Weighted Anderson clusters for the spin-1 Heisenberg chain with pendant triangles

Each cell n ∈ ℤ has spins aₙ, bₙ and cₙ of length 1 (ħ = 1), and

H = Σₙ [aₙ·aₙ₊₁ + 0.5 (aₙ·bₙ + aₙ·cₙ + bₙ·cₙ)].

Bound the ground-state energy per cell, e, by sharing each coupling among its copies in a finite cluster, equally and then optimally.

Gaps come from the printed, rounded bounds.

If the translates of K add up to H, then e is at least K's lowest level. All bounds are verified and rounded outwards. On the consecutive sites a₁, b₁, c₁, a₂, b₂ (written a₁…b₂), equal shares give

K = a₁·a₂ + (1/4) (a₁·b₁ + a₂·b₂) + (1/2) (a₁·c₁ + b₁·c₁).

The lowest sectors of K begin at −3.036 for total spin 0 (6 multiplets), −3.1871 for 1 (15), −2.699 for 2 (15) and −1.875 for 3 (10). So e ≥ −3.188.

The lowest multiplet has ⟨a₁·b₁⟩ = 0.60 and ⟨a₂·b₂⟩ = −0.89. To first order, moving part of a positive coupling to a copy with a higher mean raises the level. Optimizing and rounding gives

K = a₁·a₂ + 0.5 a₁·b₁ + 0.5 a₁·c₁ + 0.5 b₁·c₁.

The lowest sectors of K begin at −2.823 for total spin 0, −3 for 1, −2.823 for 2 and −2.243 for 3. So e ≥ −3. These shares leave b₂ out altogether.

Matrix-product states of bond dimension χ give e ≤ −2.052 (χ = 2), −2.352 (χ = 4), −2.378 (χ = 8), −2.388 (χ = 16) and −2.391 (χ = 32 to 48). For 8 of the 13 clusters tried, picked by their results, the table has the lower bound with equal shares, that level's total spin, and the bound with optimized shares. A gap is the distance to −2.391 as a fraction of |e| ≈ 2.391.

cluster | spins | states | equal shares | total spin | gap | optimized | gap | time
a₁…a₂ | 4 | 81 | −3 | 0 | 25% | −3 | 25% | 0.01 s
c₁…a₃ | 5 | 243 | −3 | 1 | 25% | −3 | 25% | 0.01 s
a₁…c₂ | 6 | 729 | −3 | 0 | 25% | −3 | 25% | 0.02 s
a₁…a₃ | 7 | 2187 | −2.647 | 0 | 11% | −2.50001 | 4.6% | 0.1 s
b₁…b₃ | 7 | 2187 | −3.277 | 0 | 37% | −3.00001 | 25% | 0.03 s
c₁…c₃ | 7 | 2187 | −3.00001 | 1 | 25% | −3.00001 | 25% | 0.03 s
c₁…a₄ | 8 | 6561 | −2.647 | 1 | 11% | −2.50001 | 4.6% | 0.3 s
a₁…c₃ | 9 | 19683 | −2.594 | degenerate | 8.5% | −2.50001 | 4.6% | 3 s

So −2.50001 ≤ e ≤ −2.391. The lower bound comes from the row a₁…a₃, whose shares are listed below. Optimized, a₁…a₃ already beats the −2.594 of nine spins with equal shares. The cluster b₁…b₃, which cuts a₁·a₂, a₁·b₁, a₁·c₁ on the left and a₃·a₄, a₃·c₃, b₃·c₃ on the right, leaves an optimized gap of 0.60901, which is 5.6 times the 0.10901 of a₁…a₃, which cuts a₀·a₁ on the left and a₃·a₄, a₃·b₃, a₃·c₃ on the right. On a₁…a₃ optimizing gains 0.14699. With the rest kept equal, reweighting aₙ·aₙ₊₁ alone recovers 15% of the unrounded gain; aₙ·bₙ, aₙ·cₙ and bₙ·cₙ alone, over 99.9% (separate gains need not add up).

On a₁…a₃, the rounded shares below, listed from left to right, prove e ≥ −2.50001. At the optimum, some state of the lowest level gives all copies of a term one mean. The means are uncertified.

term | copies' means at equal shares | new shares | common mean at the optimum | trial state
aₙ·aₙ₊₁ | −1.31, −1.66 | 0.5, 0.5 | −1.415 | −1.244
aₙ·bₙ | −0.83, 0.00 | 0, 0.5 | −0.340 | −0.648
aₙ·cₙ | −0.83, 0.00 | 0, 0.5 | −0.340 | −0.648
bₙ·cₙ | −1.00, −2.00 | 0, 0.5 | −1.490 | −1.000

With coupling J on aₙ·bₙ, aₙ·cₙ and bₙ·cₙ, the cluster a₁…b₂ has these rounded best shares. The upper bounds use χ ≤ 16.

J | equal-share bound | shares of aₙ·bₙ | e ≥ | e ≤
0.25 | −2.545 | 0.25, 0 | −2.5 | −1.888
0.75 | −3.907 | 0.75, 0 | −3.5 | −2.982
1 | −4.668 | 1, 0 | −4 | −3.609
1.5 | −6.248 | 1.5, 0 | −5.293 | −4.946